Superlattice of three kinds of layer, with ε₁, ε₂, ε₃, ε₄, ε₅, ε₆, ε₇ and ε₈

An infinite stack has layers of kinds A, B and C. A bracket is 1 if the layers that end at i match it, forwards or backwards, and 0 otherwise, where a dot matches any layer. The energy is the sum over i of w = ε₁[B] + ε₂[C] + ε₃[AB] + ε₄[AC] + ε₅[BC] + ε₆[ABA] + ε₇[ABC] + ε₈[ACB]. Bound the least energy per layer, E₀, over all sequences, for (ε₁, ε₂, ε₃, ε₄, ε₅, ε₆, ε₇, ε₈) = (1, 2, −2, −2, −2, 2, 2, −2), (2, 2, −1, 2, −1, 1, −2, 2) and (1, 3, −2, 2, −1, 2, 2, 2).

A sequence is a walk v → v′ on 9 states, the last two symbols, and w(x) is the cost of appending x. For any function u, u(v′) − u(v) telescopes, so E₀ ≥ min [w + u(v′) − u(v)] over all steps. Any cycle's mean cost is an upper bound, and the best u reaches the minimum mean cycle.

For (1, 2, −2, −2, −2, 2, 2, −2), no step is cheaper than appending A to BC, so E₀ ≥ −2 − 2 = −4. Let fₖ(v) = min [w + fₖ₋₁(v′)], with f₀ = 0, be the least cost of k steps from v.

v | w(A) | w(B) | w(C) | f₁ | f₂ | f₃ | f₄
AA | 0 | −1 | 0 | −1 | −3 | −3 | −7
AB | 0 | 1 | 2 | 0 | −2 | −3 | −5
AC | −2 | −3 | 2 | −3 | −3 | −7 | −8
BA | 0 | −1 | 0 | −1 | −3 | −3 | −7
BB | −2 | 1 | 0 | −2 | −4 | −5 | −7
BC | −4 | −1 | 2 | −4 | −5 | −7 | −7
CA | 0 | −1 | 0 | −1 | −3 | −3 | −7
CB | 0 | 1 | 0 | 0 | −4 | −5 | −7
CC | −2 | −1 | 2 | −2 | −3 | −5 | −6

Cutting the walk into free pieces of k steps gives E₀ ≥ min fₖ/k = −4, −5/2, −7/3, −2. Karp's algorithm finds the cycle (ACBC), which gives E₀ ≤ −7/4, leaving gaps of 60%, 20%, 16%, 6.7%. Gaps are relative to the full range of the energy per layer, from the minimum to the maximum mean cycle, 15/4. Take u = min [fₖ + (7/4)k] over k = 0 to 4. Then no excess Δ = w + u(v′) − u(v) + 7/4 is negative:

v | u | Δ(A) | Δ(B) | Δ(C)
AA | 0 | 7/4 | 3/4 | 0
AB | 0 | 7/4 | 9/4 | 3/2
AC | −7/4 | 3/2 | 0 | 21/4
BA | 0 | 7/4 | 3/4 | 0
BB | −1/2 | 1/4 | 11/4 | 0
BC | −9/4 | 0 | 5/2 | 23/4
CA | 0 | 7/4 | 3/4 | 0
CB | −1/2 | 9/4 | 11/4 | 0
CC | −1/4 | 0 | 1/2 | 15/4

Δ vanishes along BC → CA → AC → CB → BC, which repeats (ACBC), so E₀ = (ε₁ + 2ε₂ + 2ε₄ + 2ε₅ + 2ε₈)/4 = −7/4. No other cycle ties. A cheapest fault, …(ACBC) ACACBC (ACBC)…, pays 3/2 on AC → CA. Now vary ε₄ alone. As E₀ is concave, certificates at the crossings and limits (not shown) prove the whole table.

a ground state | E₀ | range
(AC) | 1 + ε₄ | ε₄ ≤ −7/2
(ACBC) | (2ε₄ − 3)/4 | −7/2 ≤ ε₄ ≤ 1/6
(ABB) | −2/3 | ε₄ ≥ 1/6

For (2, 2, −1, 2, −1, 1, −2, 2), no step is cheaper than appending A to CB, so E₀ ≥ −1 − 2 = −3.

v | w(A) | w(B) | w(C) | f₁ | f₂ | f₃ | f₄
AA | 0 | 1 | 4 | 0 | 0 | 0 | −2
AB | 0 | 2 | −1 | −1 | 0 | −3 | −3
AC | 2 | 3 | 2 | 2 | 0 | 0 | 0
BA | 0 | 1 | 4 | 0 | 0 | 0 | −2
BB | −1 | 2 | 1 | −1 | −1 | −1 | −1
BC | 4 | 1 | 2 | 1 | −2 | −2 | −2
CA | 0 | 1 | 4 | 0 | 0 | 0 | −2
CB | −3 | 2 | 1 | −3 | −3 | −3 | −3
CC | 2 | 1 | 2 | 1 | −2 | −2 | −2

So E₀ ≥ min fₖ/k = −3, −3/2, −1, −3/4. Karp's algorithm finds the cycle (ABCB), which gives E₀ ≤ −1/2, leaving gaps of 71%, 29%, 14%, 7.1%. Gaps are relative to the full range, 7/2. Take u = min [fₖ + (1/2)k] over k = 0 to 4. Then no excess Δ = w + u(v′) − u(v) + 1/2 is negative:

v | u | Δ(A) | Δ(B) | Δ(C)
AA | 0 | 1/2 | 0 | 9/2
AB | −3/2 | 2 | 7/2 | 0
AC | 0 | 5/2 | 1 | 3/2
BA | 0 | 1/2 | 0 | 9/2
BB | −1/2 | 0 | 5/2 | 1
BC | −1 | 11/2 | 0 | 5/2
CA | 0 | 1/2 | 0 | 9/2
CB | −5/2 | 0 | 9/2 | 3
CC | −1 | 7/2 | 0 | 5/2

Δ vanishes along CB → BA → AB → BC → CB, which repeats (ABCB), so E₀ = (2ε₁ + ε₂ + 2ε₃ + 2ε₅ + 2ε₇)/4 = −1/2. No other cycle ties. A cheapest fault, …(ABCB) AABCB (ABCB)…, pays 1/2 on BA → AA. Now vary ε₂ alone.

a ground state | E₀ | range
(C) | ε₂ | ε₂ ≤ −4/3
(ABCB) | (ε₂ − 4)/4 | −4/3 ≤ ε₂ ≤ 4
(A) | 0 | ε₂ ≥ 4

For (1, 3, −2, 2, −1, 2, 2, 2), no step is cheaper than appending A to BB, so E₀ ≥ −2.

v | w(A) | w(B) | w(C) | f₁ | f₂ | f₃ | f₄
AA | 0 | −1 | 5 | −1 | −1 | −2 | −3
AB | 0 | 1 | 4 | 0 | −1 | −2 | −2
AC | 2 | 2 | 3 | 2 | 1 | 1 | 0
BA | 0 | −1 | 5 | −1 | −1 | −2 | −3
BB | −2 | 1 | 2 | −2 | −3 | −3 | −4
BC | 4 | 0 | 3 | 0 | 0 | −1 | −2
CA | 0 | −1 | 5 | −1 | −1 | −2 | −3
CB | 0 | 1 | 2 | 0 | −1 | −2 | −2
CC | 2 | 0 | 3 | 0 | 0 | −1 | −2

So E₀ ≥ min fₖ/k = −2, −3/2, −1, −1. Karp's algorithm finds the cycle (ABB), which gives E₀ ≤ −2/3, leaving gaps of 32%, 20%, 8.0%, 8.0%. Gaps are relative to the full range, 25/6. Take u = min [fₖ + (2/3)k] over k = 0 to 4. Then no excess Δ = w + u(v′) − u(v) + 2/3 is negative:

v | u | Δ(A) | Δ(B) | Δ(C)
AA | −1/3 | 2/3 | 0 | 6
AB | 0 | 1/3 | 0 | 14/3
AC | 0 | 7/3 | 8/3 | 11/3
BA | −1/3 | 2/3 | 0 | 6
BB | −5/3 | 0 | 5/3 | 13/3
BC | 0 | 13/3 | 2/3 | 11/3
CA | −1/3 | 2/3 | 0 | 6
CB | 0 | 1/3 | 0 | 8/3
CC | 0 | 7/3 | 2/3 | 11/3

Δ vanishes along BB → BA → AB → BB, which repeats (ABB), so E₀ = (2ε₁ + 2ε₃)/3 = −2/3. No other cycle ties. A cheapest fault, …(ABB) ABABB (ABB)…, pays 1/3 on AB → BA. Now vary ε₃ alone.

a ground state | E₀ | range
(AB) | (3 + 2ε₃)/2 | ε₃ ≤ −5/2
(ABB) | (2 + 2ε₃)/3 | −5/2 ≤ ε₃ ≤ −1
(A) | 0 | ε₃ ≥ −1